⁴¹Ca in the d3/2–f7/2 shell model with a surface delta force

⁴¹Ca is modelled as four protons and five neutrons outside an inert ³²S core, in the finite basis of the orbits 0d3/2 and 0f7/2 at ε = 0 and 2.9 MeV. They interact only through the surface delta force −4πA δ(Ω₁₂), with all radial integrals set to 1 and A = 0.6 MeV. Bound the ground-state energy E, the lowest of 31,051 levels.

After allowing for any numerical error, bounds are rounded outwards (lower ones down, upper ones up). Gaps come from the printed numbers, and each set of other percentages is rounded to sum to 100%, counting any unlisted rest.

Diagonal elements of the interaction V, in MeV:
d3/2–d3/2, J = 0…3: −1.20, −0.72, −0.24, −0.72
d3/2–f7/2, J = 2…5: −2.06, −0.69, −0.46, −0.87 (T = 0) and 0, −0.23, 0, −0.73 (T = 1)
f7/2–f7/2, J = 0…7: −2.40, −1.26, −0.57, −0.59, −0.28, −0.56, −0.14, −0.98
Between J = 0 pairs in d3/2, f7/2, V ≈ [−1.20, −1.70; −1.70, −2.40].

Average over all determinants of protons (d3/2)⁴, neutrons (d3/2)⁴ (f7/2)¹. Pair counts times means of the unrounded V, isospin 0 then 1, are 10·(−0.720) + 18·(−0.400) for d3/2–d3/2 and 2·(−0.900) + 6·(−0.300) for d3/2–f7/2. With Σε = 2.9, this centroid, which E can't exceed, is about −15.10.

H is the sum over 36 pairs of V + (ε₁ + ε₂)/8, whose lowest eigenvalues, with their (J, T), are at least −3.152 (0⁺, 1), −1.695 (2⁻, 0), −1.460 (1⁺, 0) and −0.806 (3⁺, 0). So E ≥ 36·(−3.152) ≥ −113.48. By Sasaki's bound one pair state holds at most (9 − 1)/2 = 4 pairs, so filling the multiplets gives E ≥ 12·(−3.152) + 20·(−1.695) + 4·(−1.460) ≥ −77.57.

Minimizing ⟨H⟩ over two-body density matrices that obey necessary conditions gives a lower bound. Coupled to good angular momentum, the matrix has 24 entries, with ⟨T²⟩ ≥ 3/4. D, Q and G require ⟨O†O⟩ ≥ 0 for O = aa, a†a† and a†a, and T1 and T2 require ⟨O†O + OO†⟩ ≥ 0 for a†a†a† and a†a†a, in blocks labelled by the rank, parity and isospin of O. Where a row's optimum clearly violates a block not yet imposed, one is named.
conditions | blocks, largest size | E ≥ | gap | violated eigenvalue | time
D | 16, 2 | −113.44 | 3569% | G(1⁺, 0): −3.4 | 10 ms
DQ | 32, 2 | −113.44 | 3569% | G(1⁺, 0): −3.4 | 20 ms
DG | 40, 2 | −21.60 | 143% | Q(0⁺, 1): −0.083 | 30 ms
DQG | 56, 2 | −21.40 | 135% | T2(3/2⁺, 1/2): −0.15 | 40 ms
+T1 | 89, 7 | −21.31 | 132% | T2(3/2⁺, 1/2): −0.096 | 80 ms
+T2 | 128, 20 | −19.99 | 82% | – | 0.2 s
From above, Hartree–Fock (90 ms) gives −15.09 and diagonalization in the better parity sector (15,520 states, 0.5 s) gives −17.78. So −19.99 ≤ E ≤ −17.78 MeV, with the lower bound from the +T2 row, whose own certificate isn't printed. Gaps to that upper bound are shares of 2.68 MeV, the trial state's gain below the centroid.

In the trial state, the DQG certificate's squares make up its gap of 3.62 MeV (G 96%, Q 2%, D 2%). Of its 24 G blocks, these matter most. Listed, from unrounded values, are the lowest eigenvalue at the DQ optimum, the MeV lost if the block is dropped, its squares' value in the trial state, and the main transitions in its leading square.
block | eigenvalue | loss | value | transitions
(1⁺, 0) | −3.39 | 3.1 | 0.43 | 83% f7/2→f7/2, 17% d3/2→d3/2
(2⁻, 1) | −0.65 | 2.9 | 0.71 | 88% f7/2→d3/2, 12% d3/2→f7/2
(4⁻, 0) | −2.75 | 1.9 | 0.12 | 96% f7/2→d3/2
(3⁺, 0) | −3.39 | 1.9 | 0.51 | 79% f7/2→f7/2, 21% d3/2→d3/2
(2⁻, 0) | −2.75 | 1.4 | 0.15 | 88% f7/2→d3/2, 12% d3/2→f7/2
(1⁺, 1) | −0.81 | 1.4 | 0.70 | 71% f7/2→f7/2, 29% d3/2→d3/2
(5⁺, 0) | −2.24 | 0.80 | 0.37 | 100% f7/2→f7/2
(5⁻, 0) | −2.75 | 0.44 | 0.16 | 80% f7/2→d3/2, 20% d3/2→f7/2

The orbits' occupations (uncertified), and the number of pairs in the fullest J = 0 isotriplet, with I the total spin:
optimum | d3/2 | f7/2 | pairs | ⟨I²⟩
DQ | 3.88 | 5.12 | 36.00 | −666.6
DQG | 6.02 | 2.98 | 3.48 | 0.0
+T1 | 6.17 | 2.83 | 3.47 | 0.0
+T2 | 6.61 | 2.39 | 3.22 | 1.3
Hartree–Fock | 8.00 | 1.00 | 3.00 | 15.8
diagonalization | 6.96 | 2.04 | 2.99 | 15.8

The lowest level of each of these spins, with the same H, has these two lower bounds and upper bound:
I | DQG | +T2 | E ≤
1/2 | −21.38 | −19.98 | −14.49
3/2 | −21.31 | −19.92 | −16.45
5/2 | −21.19 | −19.75 | −15.00
7/2 | −21.02 | −19.51 | −17.78
9/2 | −20.81 | −19.20 | −14.67
11/2 | −20.55 | −18.82 | −14.93
13/2 | −20.23 | −18.36 | −14.43
These figures can't order I = 1/2, 3/2, 5/2, 9/2, 11/2 or 13/2 against I = 7/2.